Onsager's lower bound for Bi⁴³⁺

Bi⁴³⁺ (zirconium-like bismuth) has 40 electrons and a fixed nucleus, with H = Σᵢ(−½∇ᵢ² − 83/rᵢ) + W (continuum, nonrelativistic, atomic units), where W sums 1/rᵢⱼ over 780 pairs. Bound its lowest energy E by replacing W with a one-electron potential.

Bounds are rounded outwards (lower ones down, upper ones up). Gaps and percentages come from the printed numbers.

The Hartree–Fock determinant [Kr] 4d⁴ ⁵D gives E ≤ −18892. Its repulsion, 3917, is a spherical Hartree energy of 4204 less X = 287 for exchange and self-interaction. Dropping W leaves hydrogenic shells with 2, 8, 18 and 12 electrons, so E ≥ −83²(2/2 + 8/8 + 18/18 + 12/32) ≥ −23251.

Smear each electron into a unit cloud ∝ exp(−|x − xᵢ|²/s²). By Newton's theorem two clouds repel by at most 1/rᵢⱼ, and the 40 clouds minus any screening charge σ have positive Coulomb energy, a square that we drop. If σ is a sum of Gaussians with charges q and radii a,

W ≥ Σᵢu(rᵢ) − D,  u(r) = Σq erf(r/√(a² + s²))/r − 1/(√(2π)s),  D = ΣΣqq′/√(π(a² + a′²)).

The electrons are now independent, so E is at least the sum of the 40 lowest levels of −½∇² − 83/r + u, less D. One Gaussian, with q = 35, a = 0.13 and s = 0.041, makes u = 35 erf(r/√0.018581)/r − 1/(0.041√(2π)) and D = 35²/(0.13√(2π)) ≤ 3759.27. Sturm counts bound the levels from below, per electron: 1s² −3166.74, 2s² −609.19, 2p⁶ −601.75, 3s² −203.18, 3p⁶ −195.22, 3d¹⁰ −176.74, 4s² −105.39, 4p⁶ −101.82, 4d⁴ −94.35, so E ≥ −15706.54 − 3759.27 ≥ −19466.

Mean radii run from 0.018 to 0.38, so let each electron take, at each r, the allowed s that makes u largest. Each row refits the parameters (the first four rows start from the later ones), and its gap is measured from −18892.

Gaussians in σ | total charge | allowed widths | E ≥ | gap | gap/X | seconds
1 | 35 | 0.041 | −19466 | 574 | 2.00 | 0.6
4 | 40.07 | 0.037 | −19354 | 462 | 1.61 | 0.8
4 | 40.1 | 0.023, 0.063 | −19231 | 339 | 1.18 | 0.6
4 | 39.98 | 0.02, 0.044, 0.1 | −19197 | 305 | 1.06 | 0.8
1 | 33.9 | all | −19349 | 457 | 1.59 | 0.5
2 | 38.4 | all | −19182 | 290 | 1.01 | 0.7
3 | 39.7 | all | −19164 | 272 | 0.948 | 2
4 | 40 | all | −19162 | 270 | 0.941 | 2

Of the first row's gap, more Gaussians alone remove 20%, free widths alone 20%, and both 53%.

With the single width 0.037, (q, a) = (0.37, 0.041), (5.7, 0.05), (16.6, 0.12), (17.4, 0.29) gives D ≤ 3949.48 and, per electron, the lower bounds 1s² −3133.39, 2s² −598.09, 2p⁶ −585.83, 3s² −200.96, 3p⁶ −193.13, 3d¹⁰ −175.85, 4s² −97.72, 4p⁶ −94.09, 4d⁴ −86.79, so E ≥ −15404.28 − 3949.48 ≥ −19354.

The last row's (q, a) = (1.8, 0.018), (6, 0.052), (16.7, 0.13), (15.5, 0.32) gives D ≤ 4058.36 (the unrounded sum of self-energies near 71.8, 276, 856, 300 and cross terms near 221, 258, 98.2, 808, 324, 846). At a few radii, with one term for each Gaussian and the smeared electron's self-energy last, adding the terms as rounded:

r | best s | u(r) | screened charge 83 − ru
0.01 | 0.012 | 88 + 125 + 144 + 55 − 33 = 379 | 79.2
0.02 | 0.015 | 70 + 120 + 143 + 55 − 27 = 361 | 75.8
0.05 | 0.024 | 35.3 + 94.0 + 136.0 + 54.1 − 16.6 = 302.8 | 67.9
0.1 | 0.038 | 18.0 + 58.3 + 117.5 + 52.6 − 10.5 = 235.9 | 59.4
0.2 | 0.067 | 9.0 + 30.0 + 79.1 + 47.5 − 6.0 = 159.6 | 51.1
0.5 | 0.18 | 3.60 + 12.00 + 33.35 + 29.32 − 2.22 = 76.05 | 45.0
1 | 0.42 | 1.80 + 6.00 + 16.68 + 15.39 − 0.95 = 38.92 | 44.1

Its lowest levels, beside those of the bare nucleus:

subshell | electrons | −83²/2n² | level ≥ | running sum
1s | 2 | −3445 | −3081.86 | −6163.72
2s | 2 | −861 | −589.29 | −7342.30
2p | 6 | −861 | −572.47 | −10777.12
3s | 2 | −383 | −198.20 | −11173.52
3p | 6 | −383 | −190.09 | −12314.06
3d | 10 | −383 | −174.73 | −14061.36
4s | 2 | −215 | −92.15 | −14245.66
4p | 6 | −215 | −88.46 | −14776.42
4d | 4 | −215 | −81.74 | −15103.38

So E ≥ −15103.38 − 4058.36 ≥ −19162, and the gap of 270 is 1.4% of the upper bound's size and 6.9% of the repulsion. Deleting each Gaussian in turn, without refitting, costs 69, 314, 944 and 309.

Evaluating each step in the determinant splits the gap (uncertified):

source | first row | last row
smearing | 259.5 | 119.1
square: clouds about their spherical mean | 201.3 | 148.1
square: that mean minus σ | 102.2 | 0.2
the rest: orbital relaxation, mesh and rounding | 11.0 | 2.6

The hole energy, u minus the potential of σ, stands in for exchange. Per electron:

orbital | ⟨r⟩ | s there | exchange | hole energy | ratio
1s | 0.018 | 0.014 | −29.2 | −44.3 | 1.5
2s | 0.077 | 0.032 | −12.0 | −20.9 | 1.7
2p | 0.065 | 0.028 | −12.0 | −23.2 | 1.9
3s | 0.19 | 0.064 | −5.88 | −10.7 | 1.8
3p | 0.18 | 0.061 | −5.74 | −11.3 | 2.0
3d | 0.16 | 0.055 | −5.53 | −12.0 | 2.2
4s | 0.38 | 0.13 | −2.82 | −5.49 | 1.9
4p | 0.37 | 0.13 | −2.56 | −5.63 | 2.2
4d | 0.36 | 0.12 | −2.57 | −5.75 | 2.2

Summed over the determinant's electrons, hole energies overshoot exchange by 30, 85, 108 and 36 in shells n = 1, 2, 3 and 4. The gap is 3.4 times the 4d orbital's binding energy, 79.9, far too coarse for ionization energies.